Density-matrix bounds for uracil (C₄H₄N₂O₂) as the C1–O1 bond stretches, (10e, 9o)

The model geometry is planar Cs, with these bond lengths in Å: C1–O1 1.21; C1–C2 1.45; C1–N2 1.40; C2–C3 1.34; C3–N1 1.36; C4–N1 1.38; C4–O2 1.20; C4–N2 1.37; C2–H1 1.08; C3–H2 1.08; N1–H3 1.01; N2–H4 1.01. Angles: N2–C1–C2 113°, O1–C1–C2 126°, C3–C2–C1 120°, C4–N2–C1 128°, O2–C4–N2 124°, H1–C2–C1 118°, H4–N2–C1 116°, H2–C3–C2 122°, H3–N1–C3 121°. From there C1–O1 is set to r = 1, 1.21, 1.5, 1.8, 2.1, 2.4 and 3 Å, the pieces moving rigidly. At each point H is the Coulomb Hamiltonian of 10 electrons in the 9 natural orbitals of a ¹A′ CASSCF/6-31G solution, with 24 inner orbitals (23 a′, 1 a″) kept full. This finite model is defined by its integrals in double precision, and its lower bounds say nothing about the continuum.

Orbitals at 1.21 Å (Cs labels; main atomic weights):
1 (a″): π(C4–N2, C1–N2); N2 2p 68%, N1 2p 18%
2 (a′): σ(C1–O1); O1 2p 64%, C1 2p 24%
3 (a″): π(C4–O2); O2 2p 45%, C4 2p 20%, C1 2p 12%
4 (a″): π(C1–O1); O1 2p 38%, O2 2p 26%, C1 2p 18%
5 (a″): π(C2–C3); C2 2p 42%, C3 2p 32%
6 (a″): π*(C2–C3); C3 2p 44%, C2 2p 25%
7 (a″): π*(C–O, C–C); C1 2p 28%, C4 2p 26%, O1 2p 14%
8 (a″): π*(C–O, C–C, C–N); C4 2p 26%, C1 2p 18%, O2 2p 10%
9 (a′): σ*(C1–O1); C1 2p 27%, O1 2p 25%, C1 2s 24%, non-valence 11%

E(r) is H's lowest singlet eigenvalue, in millihartree (mEh) from −412.272 hartree. The correlation energy will mean its depth below the restricted Hartree–Fock solution of H that is reached from Φ, the closed-shell determinant of these orbitals with most weight in that state. How do the lower bounds hold up along this path, and do MP2 or coupled cluster fall below them?

Energy bounds are rounded outwards (lower ones down, upper ones up), and MP2, CCSD and CCSD(T) energies towards E. The bounds' gaps, and the percentages that follow, come from the printed numbers.

⟨H⟩ is linear in the one- and two-electron density matrices (the moments), so its minimum under conditions that every state obeys is a lower bound, here certified in interval arithmetic. The minimizing moments are called the optimum. With annihilators a, occupations n = a†a and their total N, ⟨B†B⟩ ≥ 0 for any linear combination B of monomials aa (D), a†a† (Q) or a†a (G). For aaa (T1) or a†aa (T2), the three-electron terms cancel in ⟨B†B + BB†⟩ ≥ 0. The moments are spin-invariant, and obey the sum rules ⟨X(N − 10)⟩ = ⟨XS_z⟩ = 0 for X = 1 or a†a.

Full CI gives the trial state Ψ (¹A′), which is numerically exact, so the gaps below are the lower bounds' own slack.
r | natural occupations | weight of Φ | correlation energy | E ≤
1 Å | 2.00 1.99 1.97 1.95 1.92 0.08 0.05 0.03 0.01 | 0.92 | 107 | 14.507
1.21 Å | 2.00 1.98 1.95 1.94 1.92 0.09 0.06 0.04 0.02 | 0.90 | 127 | −128.290
1.5 Å | 2.00 1.95 1.94 1.93 1.88 0.12 0.07 0.06 0.05 | 0.86 | 156 | −85.704
1.8 Å | 1.99 1.95 1.93 1.87 1.81 0.19 0.13 0.07 0.05 | 0.80 | 164 | −2.82
2.1 Å | 1.99 1.95 1.92 1.73 1.61 0.39 0.28 0.08 0.05 | 0.66 | 151 | 59.56
2.4 Å | 2.00 1.95 1.91 1.48 1.27 0.72 0.52 0.09 0.05 | 0.43 | 149 | 90.20
3 Å | 2.00 1.95 1.91 1.17 1.05 0.95 0.83 0.09 0.05 | 0.23 | 159 | 103.95

Lower bounds, with each gap as a share of the correlation energy:
r | DQ | DQG | DQG+T1 | DQG+T1+T2
1 Å | −320 (313%) | 9.73 (4.5%) | 13.166 (1.3%) | 14.432 (0.070%)
1.21 Å | −885 (596%) | −136.08 (6.1%) | −130.91 (2.1%) | −128.545 (0.20%)
1.5 Å | −1231 (734%) | −98.86 (8.4%) | −90.85 (3.3%) | −86.755 (0.67%)
1.8 Å | −1281 (779%) | −23.8 (13%) | −11.71 (5.4%) | −5.68 (1.7%)
2.1 Å | −1261 (875%) | 32.0 (18%) | 47.69 (7.9%) | 54.78 (3.2%)
2.4 Å | −1222 (881%) | 62.4 (19%) | 79.93 (6.9%) | 85.94 (2.9%)
3 Å | −1155 (792%) | 82.8 (13%) | 97.98 (3.8%) | 101.60 (1.5%)
mean seconds | 0.4 | 0.5 | 1.3 | 13

Next is the DQG optimum, uncertified. An eigenvalue is the least value of a condition's mean square over B with coefficients of norm 1 (– if above −10⁻⁵).
r | DQG gap | largest difference from Ψ's occupations | T1 eigenvalue | T2 eigenvalue | gap closed by T1
1 Å | 4.777 | 0.0055 | −0.0059 | −0.0087 | 72%
1.21 Å | 7.79 | 0.010 | −0.0074 | −0.011 | 66%
1.5 Å | 13.156 | 0.023 | −0.011 | −0.016 | 61%
1.8 Å | 20.98 | 0.030 | −0.021 | −0.030 | 58%
2.1 Å | 27.56 | 0.031 | −0.038 | −0.054 | 57%
2.4 Å | 27.8 | 0.11 | −0.062 | −0.087 | 63%
3 Å | 21.15 | 0.15 | −0.063 | −0.095 | 72%

At 1.21 Å, Ψ has the leading weights |222220000⟩ 0.898, |222202000⟩ 0.024, |221120110⟩ 0.010 (digits are occupations of that point's natural orbitals, in order). The DQG optimum violates T1, for example on orbitals 2 [σ(C1–O1)], 6 [π*(C2–C3)] and 9 [σ*(C1–O1)]. For B = a₉↑a₆↑a₂↑ (braces are anticommutators), {B†, B} = n₂↑n₆↑n₉↑ + (1−n₂↑)(1−n₆↑)(1−n₉↑) = 1 − n₂↑ − n₆↑ − n₉↑ + n₂↑n₆↑ + n₂↑n₉↑ + n₆↑n₉↑ has the mean 0.0004 in Ψ, but −0.0008 in that optimum. Alone, this inequality gains next to nothing.

That optimum also violates T2, for example on orbitals 1 [π(C4–N2, C1–N2)], 2 [σ(C1–O1)] and 9 [σ*(C1–O1)]. For B = a†₁↑a₉↑a₂↑, {B†, B} = (1−n₁↑)n₂↑n₉↑ + n₁↑(1−n₂↑)(1−n₉↑) = n₁↑ − n₁↑n₂↑ − n₁↑n₉↑ + n₂↑n₉↑ has the mean 0.0005 in Ψ, but −0.0004 in that optimum. Alone, this inequality gains next to nothing.

At 2.4 Å, where the DQG gap is largest in mEh, Ψ has the leading weights |222220000⟩ 0.427, |222202000⟩ 0.179, |222111100⟩ 0.135. The DQG optimum violates T1, for example on orbitals 4 [σ(C1–O1)], 5 [π(C1–O1)], 6 [π*(C1–O1)] and 7 [σ*(C1–O1)]. Take B₁ = a₆↓a₅↑a₄↑ and B₂ = a₇↓a₇↑a₄↑.
rounded mean of | Ψ | DQG
{B₁†, B₁} = n₄↑n₅↑n₆↓ + (1−n₄↑)(1−n₅↑)(1−n₆↓) = 1 − n₄↑ − n₅↑ − n₆↓ + n₄↑n₅↑ + n₄↑n₆↓ + n₅↑n₆↓ | 0.016 | 0.012
{B₂†, B₂} = n₄↑n₇↑n₇↓ + (1−n₄↑)(1−n₇↑)(1−n₇↓) | 0.003 | −0.011
{B₁†, B₂} = [n₄↑ + (1−n₄↑)]a†₅↑a†₆↓a₇↓a₇↑ = a†₅↑a†₆↓a₇↓a₇↑ | −0.001 | 0.037
The last column's −0.011 for B₂ is already impossible, and the cross term makes it worse. For B = B₁ − B₂, ⟨B†B + BB†⟩ = 0.012 − 0.011 − 2×0.037 = −0.073, against 0.021 in Ψ. Alone, this 2×2 block gives E ≥ 62.9, closing 1.8% of the gap.

That optimum also violates T2, for example on orbitals 5 [π(C1–O1)], 6 [π*(C1–O1)] and 7 [σ*(C1–O1)]. Take B₁ = a†₆↓a₇↑a₆↑ and B₂ = a†₇↓a₆↑a₅↑.
rounded mean of | Ψ | DQG
{B₁†, B₁} = n₆↑(1−n₆↓)n₇↑ + (1−n₆↑)n₆↓(1−n₇↑) = n₆↓ − n₆↑n₆↓ + n₆↑n₇↑ − n₆↓n₇↑ | 0.025 | 0.017
{B₂†, B₂} = n₅↑n₆↑(1−n₇↓) + (1−n₅↑)(1−n₆↑)n₇↓ | 0.013 | 0.006
{B₁†, B₂} = [n₆↑ + (1−n₆↑)]a†₇↑a†₇↓a₆↓a₅↑ = a†₇↑a†₇↓a₆↓a₅↑ | −0.001 | 0.037
In the last column the cross term's size exceeds the Cauchy–Schwarz limit √(0.017×0.006) = 0.010. For B = B₁ − B₂, ⟨B†B + BB†⟩ = 0.017 + 0.006 − 2×0.037 = −0.051, against 0.040 in Ψ. Alone, this 2×2 block gains next to nothing.

At 3 Å, Ψ has the leading weights |222220000⟩ 0.230, |222111100⟩ 0.213, |222202000⟩ 0.197. The DQG optimum violates T2, for example on orbitals 4 [σ(C1–O1)], 5 [π(C1–O1)], 6 [π*(C1–O1)] and 7 [σ*(C1–O1)]. Take B₁ = a†₅↓a₆↑a₄↑ and B₂ = a†₄↓a₇↑a₄↑.
rounded mean of | Ψ | DQG
{B₁†, B₁} = n₄↑(1−n₅↓)n₆↑ + (1−n₄↑)n₅↓(1−n₆↑) = n₅↓ − n₄↑n₅↓ + n₄↑n₆↑ − n₅↓n₆↑ | 0.369 | 0.437
{B₂†, B₂} = n₄↑(1−n₄↓)n₇↑ + (1−n₄↑)n₄↓(1−n₇↑) | 0.156 | 0.041
{B₁†, B₂} = −[n₄↑ + (1−n₄↑)]a†₄↓a†₆↑a₇↑a₅↓ = −a†₄↓a†₆↑a₇↑a₅↓ | −0.235 | −0.190
In the last column the cross term's size exceeds the Cauchy–Schwarz limit √(0.437×0.041) = 0.134. For B = B₁ + 2B₂, ⟨B†B + BB†⟩ = 0.437 + 4×0.041 − 4×0.190 = −0.159, against 0.053 in Ψ. Alone, this 2×2 block, the better of two tried, gives E ≥ 83.2, closing 1.9% of the gap.

MP2, CCSD (iterated from the CISD amplitudes) and CCSD(T) are floating-point values for the same H, on the restricted Hartree–Fock solution that Φ relaxes to. A – means that the method was not run, the reference being too poor, or did not converge.
r | HOMO–LUMO gap (hartree) | MP2 | CCSD | CCSD(T)
1 Å | 0.55 | 45.4 | 14.94 | 14.645
1.21 Å | 0.55 | −94.4 | −127.22 | −127.92
1.5 Å | 0.49 | −43.7 | −81.8 | −84.71
1.8 Å | 0.46 | 76.6 | 6.7 | −1.42
2.1 Å | 0.48 | 156.6 | 73.4 | 63.9
2.4 Å | 0.45 | 194.6 | 107.1 | 94.2
3 Å | 0.44 | 224.7 | – | –
All the values shown lie above the upper bounds, and so above E.

One point's lower bound and another's upper bound enclose E(3 Å) − E(1.21 Å), which the trial energies put at 232.24.
conditions | at least | at most | width over that
DQG | 82.8 − (−128.290) = 211.09 | 103.95 − (−136.08) = 240.03 | 12%
DQG+T1 | 97.98 − (−128.290) = 226.27 | 103.95 − (−130.91) = 234.86 | 3.7%
DQG+T1+T2 | 101.60 − (−128.290) = 229.89 | 103.95 − (−128.545) = 232.495 | 1.1%
DQG proves that 1.21 Å is the lowest of these points in this orbital space, whereas DQ cannot rule out 1 Å, 1.5 Å, 1.8 Å, 2.1 Å, 2.4 Å or 3 Å.